Three lower bounds compared for a three-term power-law potential on the half-line

A particle on the half-line x > 0, with ψ(0) = 0, has H = −d²/dx² + V with V = x²/5 − x + 6/x² (ħ²/2m = 1). E₀ is its lowest energy. Bound E₀ by a solvable potential, by a factorization and by Temple's inequality.

Bounds are rounded outwards (lower ones down, upper ones up), and energy variances are rounded up. Gaps and percentages come from the rounded numbers as printed.

Writing ψ = xf(x) makes f a radial function in 3 dimensions, with ∇²f = f″ + 2f′/x and weight x².

The isotonic potential V₀ = x²/16 + 6/x² has levels eₙ = (1/4)(4n + 7). Since
  V − V₀ + 20/11 = 11x²/80 − x + 20/11 = (11/80)(x − 40/11)² ≥ 0
min–max gives E₀ ≥ 7/4 − 20/11 = −3/44.

For real W(x), integrating ‖f′ + Wf‖² by parts gives H = A†A + U, with A = d/dx + W and U = V + div W − W², where div W = W′ + 2W/x (it is enough to treat f that vanish near x = 0). As A†A ≥ 0, E₀ ≥ inf U, and a number lies under U if the difference can be written with no negative term. With W = bx + a, U = (1/5 − b²)x² − (2ab + 1)x + 3b − a² + 2a/x + 6/x², and inf U is largest near a = −1.22 and b = 0.447. For W = 11x/25 − 6/5,
  div W = 33/25 − 12/(5x) and W² = 121x²/625 − 132x/125 + 36/25
  U = 4x²/625 + 7x/125 − 3/25 − 12/(5x) + 6/x²
  x²(U + 1/20) = 4x⁴/625 + 7x³/125 − 7x²/100 − 12x/5 + 6 = (x − 10/3)²(4x²/625 + 37x/375 + 229/450) + (7/900)(x − 20/3)² ≥ 0
so E₀ ≥ −1/20 = −0.05.

Let E₁ be the next level. The isotonic potential V₀ = 9x²/100 + 6/x² has levels eₙ = (3/10)(4n + 7). Since
  V − V₀ + 25/11 = 11x²/100 − x + 25/11 = (11/100)(x − 50/11)² ≥ 0
min–max gives E₁ ≥ 33/10 − 25/11 = 113/110 > 1. If E₁ ≥ ρ, then (H − E₀)(H − ρ) ≥ 0, so a state of mean energy η < ρ and variance σ² gives Temple's bounds η − σ²/(ρ − η) ≤ E₀ ≤ η.

For f = φ = x⁶ e^(−2x), (H + 4)f = (x²/5 − x + 28/x − 36/x²)φ. Averaging over the normalized φ², ⟨xⁿ⁺¹⟩/⟨xⁿ⟩ = (n + 15)/4, so ⟨1/x⁴⟩ = 32/3003, ⟨1/x³⟩ = 8/273, ⟨1/x²⟩ = 8/91, ⟨1/x⟩ = 2/7, ⟨x⟩ = 15/4, ⟨x²⟩ = 15, ⟨x³⟩ = 255/4 and ⟨x⁴⟩ = 2295/8. Then
  (f, (H + 4)f) = ⟨x²/5 − x + 28/x − 36/x²⟩ = 3 − 15/4 + 8 − 288/91 = 1487/364
  ‖(H + 4)f‖² = ⟨x⁴/25 − 2x³/5 + x² + 56x/5 − 352/5 + 72/x + 784/x² − 2016/x³ + 1296/x⁴⟩ = 459/40 − 51/2 + 15 + 42 − 352/5 + 144/7 + 896/13 − 768/13 + 13824/1001 = 672783/40040
so η = −4 + 1487/364 = 31/364 and σ² = 672783/40040 − (1487/364)² < 0.115. Thus E₀ ≥ 31/364 − 0.115/(1 − 31/364) > −0.041.

So −0.041 ≤ E₀ ≤ 0.086, a gap of 20% of the zero-point energy (0.622). Numerically (uncertified) E₀ ≈ 0.0505. On the same scale the lower bounds −0.069, −0.050 and −0.041 miss it by 19%, 16% and 15%, and the upper by 5.7%.